Extinction rate of an epidemic with a latent stage

Each site of an infinite chain is empty (0) or holds a particle (exposed, E, or infectious, I). Strings of adjacent sites change as follows:
I → 0 at rate 1
E → I at rate 1.5
I0 → IE and 0I → EI at rate 0.25 each
IE → II and EI → II at rate 0.75 each
II → 00 at rate 1.5
Bound the gap α above the empty state: the supremum of the rates at which the mean particle number decays exponentially from every finite start.

Bounds are rounded outwards (lower ones down, upper ones up). Percentages come from the printed bounds.

Let [w] count the occurrences of a pattern w, with * for any site, and let a prime denote the expected rate of change. Empty sites can be eliminated, as in [E0] = [E] − [EE] − [EI]. Then
[E]′ = −1.5[E] + 0.5[I] − [EI] − [IE] − 0.5[II]
[I]′ = 1.5[E] − [I] + 0.75[EI] + 0.75[IE] − 3[II]
[EE]′ = −3[EE] + 0.25[E*I] − [EEI] − 0.25[EII] + 0.25[I*E] − [IEE] − 0.25[IIE]
[EI]′ = 0.25[I] + 1.5[EE] − 3.5[EI] − 0.25[II] + 0.75[EEI] − 1.5[EII] + 0.25[I*I] − [IEI] − 0.25[III]
[IE]′ = 0.25[I] + 1.5[EE] − 3.5[IE] − 0.25[II] + 0.25[I*I] + 0.75[IEE] − [IEI] − 1.5[IIE] − 0.25[III]
[II]′ = 2.25[EI] + 2.25[IE] − 3.5[II] + 1.5[IEI] − 3[III]

Lower bounds. These equations need not close. It is enough to find a combination F, at least a multiple of the particle number, with F′ ≤ −γF in every finite configuration; then α ≥ γ.
- F = 30[E] + 23[I] has F′ = −10.5[E] − 8[I] − 12.75[EI] − 12.75[IE] − 84[II]. On the configurations E, I, EE, EI, IE, II, −F′/F is 0.35, 0.35, 0.35, 0.59, 0.59, 2.17. In general −F′ − 0.34F = 0.3[E] + 0.18[I] + 12.75[EI] + 12.75[IE] + 84[II] ≥ 0, so α ≥ 0.34.
- F = 30[E] + 19[I] − 15[EE] − 11[EI] − 14[IE] − 11[II] = 15[E] + 8[I] + 14[0E] + 11[0I] + [E0] + [EI] has F′ = −16.5[E] − 10.25[I] + 7.5[EE] − 2[EI] + 8.5[IE] − 27.25[II] − 3.75[E*I] + 6.75[EEI] + 20.25[EII] − 3.75[I*E] − 6.25[I*I] + 4.5[IEE] + 8.5[IEI] + 24.75[IIE] + 39.25[III]. On the configurations E, I, EE, EI, IE, II, −F′/F is 0.55, 0.54, 0.57, 0.76, 0.52, 1.77. In general −F′ − 0.52F = 0.05[I] + 0.9[0E] + 0.67[EI] + 0.32[I0] + 0.29[II] + 0.75[0EE] + 2.55[0EI] + 12[0II] + 3.75[E0I] + 0.45[EE0] + 1.2[EEE] + 4.5[EI0] + 4.5[EIE] + 3.75[I0E] + 6.25[I0I] + 0.3[IEI] + 21[II0] ≥ 0, so α ≥ 0.52.

Upper bounds. Ending the process once its particles span more than 2 sites only speeds the decay. The shapes E, I, EE, EI, IE, II then have the generator G = [[−1.5,1.5,0,0,0,0], [0,−1.5,0,0.25,0.25,0], [0,0,−3,1.5,1.5,0], [1,0,0,−3.5,0,2.25], [1,0,0,0,−3.5,2.25], [0,2,0,0,0,−4]]. The vector f = (18, 8, 15, 11, 11, 5) has −Gf = (15, 6.5, 12, 9.25, 9.25, 4) ≤ 0.841f, so α ≤ 0.841. Widths 1, 2, 3, 5, 7 with f optimized give 1.50, 0.823, 0.719, 0.6931, 0.69112 (the last in 2 s).

An F with F′ ≥ −γF likewise gives α ≤ γ. Linear programs over the patterns up to each length, verified in integers, give:
length | α ≥ | α ≤ | seconds
1 | 0.348 | 4.00 | 0.2
2 | 0.544 | 1.38 | 0.2
3 | 0.6850 | 0.794 | 0.3
4 | 0.6900 | 0.713 | 0.8
5 | 0.69087 | 0.6963 | 13

So 0.69087 ≤ α ≤ 0.69112, a width of 0.036% of the upper bound. Counts of single sites reach 50% of the upper bound.